Freezing one spin at a time: a lower bound for a 16-site piece of the square lattice in the Hubbard model

The sites, with one orbital each, lie on a square grid:

     1   2   3   4
 5   6   7   8   9  10  11
12  13              14  15  16

The 20 nearest-neighbour bonds are 1–2–3–4, 5–6–…–11, 12–13, 14–15–16, 1–6, 2–7, 3–8, 4–9, 5–12, 6–13, 10–14 and 11–15. The Hamiltonian is H = −t Σ hᵢⱼ + U Σ nᵢ↑nᵢ↓, where hᵢⱼ = Σσ (c†ᵢσ cⱼσ + h.c.) hops along a bond. Here t = 1 and U = 8, so energies are in units of t.

We bound E₀, the lowest energy of this finite lattice model with 14 electrons, from below using only 16×16 matrices.

Bounds are rounded outwards (lower ones down, upper ones up), unless marked “about”. Gaps and percentages come from the printed numbers.

The one-electron levels are ±2.766, ±2.317, ±2.017, ±1.373, ±0.802, ±0.566, ±0.248 and 0 (twice), so 14 free electrons close a shell below a gap of 0.248. Minimizing the one-body part and the interaction separately gives about −20.18. From above, the best determinant found, with Sᶻ = 2, gives −6.949 and a matrix-product state of bond dimension 200 gives E₀ ≤ −9.025, a correlation energy of 2.076.

Every multiplet has a state with seven electrons of each spin. Write H = H↑ + H↓, where H↑ has the up spins' one-body terms and half of the interaction. The down electrons don't move in H↑ (a Falicov–Kimball model), so its minimum is found by freezing them on seven sites, raising those by 4, and filling the lowest seven levels. H↓ has the same minimum. There are 11,440 patterns, in 6,226 symmetry classes, and all were bounded in interval arithmetic in 0.3 s. These are the lowest eight and the highest two. A bond is cut if just one of its ends holds a frozen electron.

frozen on | equivalent patterns | bonds cut | moving electrons there | energy ≥
{1, 5, 7, 11, 13, 14, 16} | 1 | 14 | 0.45 | −5.7988
{1, 3, 5, 11, 13, 14, 16} | 1 | 14 | 0.43 | −5.7975
{1, 5, 9, 11, 13, 14, 16} | 1 | 14 | 0.45 | −5.7447
{3, 4, 5, 11, 13, 14, 16} | 1 | 12 | 0.40 | −5.7138
{1, 4, 5, 11, 13, 14, 16} | 1 | 13 | 0.42 | −5.7079
{1, 4, 9, 11, 12, 14, 16} | 1 | 12 | 0.39 | −5.7012
{3, 5, 8, 11, 13, 14, 16} | 1 | 13 | 0.43 | −5.7012
{1, 3, 4, 7, 11, 14, 16} | 1 | 13 | 0.41 | −5.6896
{1, 2, 3, 6, 7, 8, 11} | 2 | 6 | 0.38 | −4.1877
{2, 4, 6, 8, 10, 12, 15} | 1 | 20 | 0.67 | −3.9896

With {1, 5, 7, 11, 13, 14, 16} frozen, the filled levels are −2.361, −1.356, −1.019, −0.679, −0.274, −0.087 and −0.023, and the next is 0.821. Before rounding, the filled levels add up to the table's first energy, so E₀ ≥ 2×(−5.7988) = −11.5976. That closes 77% of the distance from −20.18 to the upper bound and leaves 124% of the correlation energy.

Nothing yet makes the frozen and the moving electrons share one density, as the two spins do at Sᶻ = 0 in any multiplet. Adding Σ wᵢ(nᵢ↑ − nᵢ↓) to H↑ and subtracting it from H↓ leaves H unchanged, and keeps the halves mirror images. A moving electron now pays wᵢ and a frozen one −wᵢ. The table gives mean densities per spin and site for the pattern above, each rounded on its own, and tuned values of w, with w₁ = 0.

equivalent sites | frozen | moving | trial state | w
1 | 1 | 0.06 | 0.44 | 0
2 | 0 | 0.70 | 0.42 | 0.08
3 | 0 | 0.46 | 0.41 | 0.08
4 | 0 | 0.76 | 0.43 | 0.01
5, 13 | 1 | 0.07 | 0.47 | 0
6 | 0 | 0.85 | 0.38 | 0.14
7 | 1 | 0.08 | 0.41 | 0.06
8 | 0 | 0.79 | 0.42 | 0.06
9 | 0 | 0.47 | 0.39 | 0.09
10 | 0 | 0.72 | 0.42 | 0.08
11, 14 | 1 | 0.06 | 0.47 | 0
12 | 0 | 0.92 | 0.47 | 0.02
15 | 0 | 0.87 | 0.47 | 0.11
16 | 1 | 0.04 | 0.48 | −0.05

lowest patterns now | bonds cut | filled levels' sum ≥ | Σw over the pattern | energy ≥
{3, 5, 8, 11, 13, 14, 16} | 13 | −5.2697 | 0.09 | −5.3597
{1, 4, 5, 6, 9, 12, 16} | 8 | −5.1476 | 0.21 | −5.3576
{3, 4, 8, 10, 11, 14, 16} | 8 | −5.1766 | 0.18 | −5.3566
{2, 3, 4, 7, 9, 12, 16} | 9 | −5.0656 | 0.29 | −5.3556
{1, 3, 4, 7, 11, 14, 16} | 13 | −5.2542 | 0.1 | −5.3542
{1, 2, 3, 9, 11, 14, 15} | 10 | −4.9925 | 0.36 | −5.3525

So E₀ ≥ 2×(−5.3597) = −10.7194, and the gap shrinks by 34%, to 82% of the correlation energy. For other U and electron numbers N the same steps give:

U | N | a lowest pattern at w = 0 | bonds cut | E₀ ≥ | with tuned w | E₀ ≤ (determinant)
−4 | 14 | {2, 4, 6, 8, 10, 12, 15} | 20 | −39.753 | −39.186 | −36.612
0.5 | 14 | {1, 5, 9, 11, 13, 14, 16} | 14 | −19.023 | −18.701 | −18.558
2 | 14 | {1, 5, 7, 11, 13, 14, 16} | 14 | −16.425 | −15.753 | −14.183
4 | 14 | {1, 5, 7, 11, 13, 14, 16} | 14 | −14.174 | −13.304 | −10.303
16 | 14 | {1, 2, 5, 7, 12, 13, 16} | 7 | −9.831 | −9.285 | −5.571
8 | 8 | {1, 5, 12, 16} | 5 | −14.732 | −14.081 | −10.752
8 | 10 | {1, 5, 8, 11, 16} | 10 | −14.977 | −14.093 | −10.299
8 | 12 | {1, 5, 11, 12, 13, 16} | 7 | −13.927 | −13.009 | −8.826
8 | 16 | {1, 3, 5, 7, 9, 10, 13, 15} | 19 | −7.681 | −7.681 | −4.798
8 | 18 | {2, 3, 4, 6, 8, 9, 10, 12, 15} | 14 | 4.402 | 5.280 | 9.051
8 | 20 | {2, 3, 4, 6, 7, 8, 9, 10, 11, 15} | 7 | 18.073 | 18.991 | 23.158